Building the Kantorovich potential of six atoms on 11 sites of a square lattice

A finite lattice model has six atoms, at most one per site. The sites are A (1,0), B (0,1), C (1,1), D (0,2), E (1,2), F (2,2), G (0,3), H (2,3), J (0,4), K (1,4), L (2,4):

    A
  B C
  D E F
  G   H
  J K L

The soft-core pair energy 100/(1 + r⁶/27) is rounded to w = 96, 77, 30, 18, 5, 4, 3, 1, 1, 1 at squared distances r² = 1, 2, 4, 5, 8, 9, 10, 13, 16, 17. The mean occupations are ρ = A 0.1, B 0.4, C 0.6, D 0.9, E 0.9, F 0.7, G 0.8, H 0.7, J 0.3, K 0.4, L 0.2. A plan is a mixture of configurations (lists of occupied sites) with these means, and V is the least mean repulsion of any plan. No quantum state with these occupations has less.

The pair energies are
   B  C  D  E  F  G  H  J  K  L
A 77 96 18 30 18  3  3  1  1  1
B    96 96 77 18 30  5  4  3  1
C       77 96 77 18 18  3  4  3
D          96 30 96 18 30 18  5
E             96 77 77 18 30 18
F                18 96  5 18 30
G                   30 96 77 18
H                      18 77 96
J                         96 30
K                            96

Given any potential u on the sites, call a configuration's repulsion minus its sum of u its net energy. If c is the lowest of the 462 net energies, averaging gives V ≥ c + Σ u_i ρ_i. Start from the Fermi–Amaldi potential, 5/6 of Σ_{j≠i} w_ij ρ_j, rounded: u = A 125, B 220, C 240, D 250, E 318, F 221, G 230, H 204, J 153, K 186, L 144. The lowest is ADEFJL, with c = 426 − 125 − 250 − 318 − 221 − 153 − 144 = −785, so V ≥ −785 + 1386.3 = 601.3.

If every lowest configuration has at most k atoms in a set S, but ρ(S) > k, raising u on S by δ gains δ(ρ(S) − k), until a fuller configuration ties. Each step scans many sets for an S with a large gain. It lists the configurations that are lowest, then one that ties with them soonest and its present net energy.
1. S = CDEFGH has ρ = 4.6 but gets 3 from ADEFJL. BCFGHJ has 4 there, at 532 − 220 − 240 − 221 − 230 − 204 − 153 = −736, so δ = 49. Now u = (125, 220, 289, 299, 367, 270, 279, 253, 153, 186, 144), c = −932, V ≥ 679.7.
2. S = BDEHK has ρ = 3.3 but gets 2 from ADEFJL, BCFGHJ. ADEFHJ has 3 there, at 554 − 125 − 299 − 367 − 270 − 253 − 153 = −913, so δ = 19. Now u = (125, 239, 289, 318, 386, 270, 279, 272, 153, 205, 144), c = −970, V ≥ 704.4.
3. S = BDEGH has ρ = 3.7 but gets at most 3 from ADEFHJ, ADEFJL, BCFGHJ. BCEGHJ has 4 there, at 663 − 239 − 289 − 386 − 279 − 272 − 153 = −955, so δ = 15. Now u = (125, 254, 289, 333, 401, 270, 294, 287, 153, 205, 144), c = −1015, V ≥ 714.9.
4. S = CEF has ρ = 2.2 but gets 2 from ADEFHJ, BCEGHJ, BCEGHK, BCFGHJ. BCEFGL has 3 there, at 673 − 254 − 289 − 401 − 270 − 294 − 144 = −979, so δ = 36. Now u = (125, 254, 325, 333, 437, 306, 294, 287, 153, 205, 144), c = −1087, V ≥ 722.1.
5. S = DEGJK has ρ = 3.3 but gets at most 3 from ADEFHJ, BCEFGL, BCEGHJ, BCEGHK, BCFGHJ. ADEFGK has 4 there, at 626 − 125 − 333 − 437 − 306 − 294 − 205 = −1074, so δ = 13. Now u = (125, 254, 325, 346, 450, 306, 307, 287, 166, 218, 144), c = −1126, V ≥ 726.
6. S = BDG has ρ = 2.1 but gets at most 2 from ADEFGK, ADEFHJ, BCEGHJ, BCEGHK. BCDFGH has 3 there, at 723 − 254 − 325 − 346 − 306 − 307 − 287 = −1102, so δ = 24. Now u = (125, 278, 325, 370, 450, 306, 331, 287, 166, 218, 144), c = −1174, V ≥ 728.4.
7. S = EFGH has ρ = 3.1 but gets 3 from ADEFGK, BCDFGH, BCEGHJ, BCEGHK. ADEFGH has 4 there, at 706 − 125 − 370 − 450 − 306 − 331 − 287 = −1163, so δ = 11. Now u = (125, 278, 325, 370, 461, 317, 342, 298, 166, 218, 144), c = −1207, V ≥ 729.5.
8. S = CDEFGHJKL has ρ = 5.5 but gets 5 from ADEFGH, ADEFGK, BCDFGH, BCEGHJ, BCEGHK. CDEFGK has 6 there, at 828 − 325 − 370 − 461 − 317 − 342 − 218 = −1205, so δ = 2. Now u = (125, 278, 327, 372, 463, 319, 344, 300, 168, 220, 146), c = −1217, V ≥ 730.5.
9. S = FGHJKL has ρ = 3.1 but gets 3 from ADEFGH, ADEFGK, BCDFGH, BCEGHJ, BCEGHK, CDEFGK, CDEGHK. CDFGHK has 4 there, at 672 − 327 − 372 − 319 − 344 − 300 − 220 = −1210, so δ = 7. Now u = (125, 278, 327, 372, 463, 326, 351, 307, 175, 227, 153), c = −1238, V ≥ 731.2.
10. S = DJL has ρ = 1.4 but gets at most 1 from ADEFGH, ADEFGK, BCDFGH, BCEGHJ, BCEGHK, CDEFGK, CDEGHK, CDFGHK. BDEFGL has 2 there, at 706 − 278 − 372 − 463 − 326 − 351 − 153 = −1237, so δ = 1. Now u = (125, 278, 327, 373, 463, 326, 351, 307, 176, 227, 154), c = −1239, V ≥ 731.6.

The lowest configurations can now be mixed into ρ, and such a plan attains the bound:
probability | configuration | repulsion | sum of u
0.2 | BDEFHJ | 684 | 1923
0.2 | CDEGHK | 809 | 2048
0.1 | ADEFGH | 706 | 1945
0.1 | BCEGHJ | 663 | 1902
0.1 | BDEFGL | 706 | 1945
0.1 | CDEFGK | 828 | 2067
0.1 | CDEFGL | 755 | 1994
0.1 | CDFGHK | 672 | 1911
Hence V = 0.2·684 + 0.2·809 + 0.1·706 + 0.1·663 + 0.1·706 + 0.1·828 + 0.1·755 + 0.1·672 = 731.6, which is 100.06 below the mean field, Σ_{i<j} w_ij ρ_i ρ_j = 831.66. Relative to that 100.06, the gap was 130% initially, 27% after step 2, 5.6% after step 5, 1.1% after step 8 and 0.40% after step 9.

Since c doesn't depend on ρ, the same u is a tangent bound for every other density:
charge moved | tangent bound | exact | an optimal plan
0.1 from B to L | 731.6 − 0.1·124 = 719.2 | 719.6 | 0.3 CDEGHK + 0.2 BDEFHJ + 0.2 CDEFGL + 0.1 ADEFGL + 0.1 BEFGHJ + 0.1 CDFGHK
0.2 from J to B | 731.6 + 0.2·102 = 752 | 757.4 | 0.1 ADEFGH + 0.1 BCDEHK + 0.1 BCDFGH + 0.1 BCEGHK + 0.1 BDEFGH + 0.1 BDEFGL + 0.1 BDEFHJ + 0.1 CDEFGK + 0.1 CDEFGL + 0.1 CDEGHK
0.3 from B to H | 731.6 + 0.3·29 = 740.3 | 755.6 | 0.2 CDEFHJ + 0.2 CDEGHL + 0.2 DEFGHK + 0.1 ADEFGH + 0.1 BEFGHJ + 0.1 CDEGHK + 0.1 CDFGHK
0.4 from E to A | 731.6 − 0.4·338 = 596.4 | 614 | 0.2 ADEFGL + 0.2 BCDGHK + 0.1 ACDEHJ + 0.1 ADEFGK + 0.1 ADEFHJ + 0.1 BCDFGH + 0.1 BCFGHJ + 0.1 CDFGHK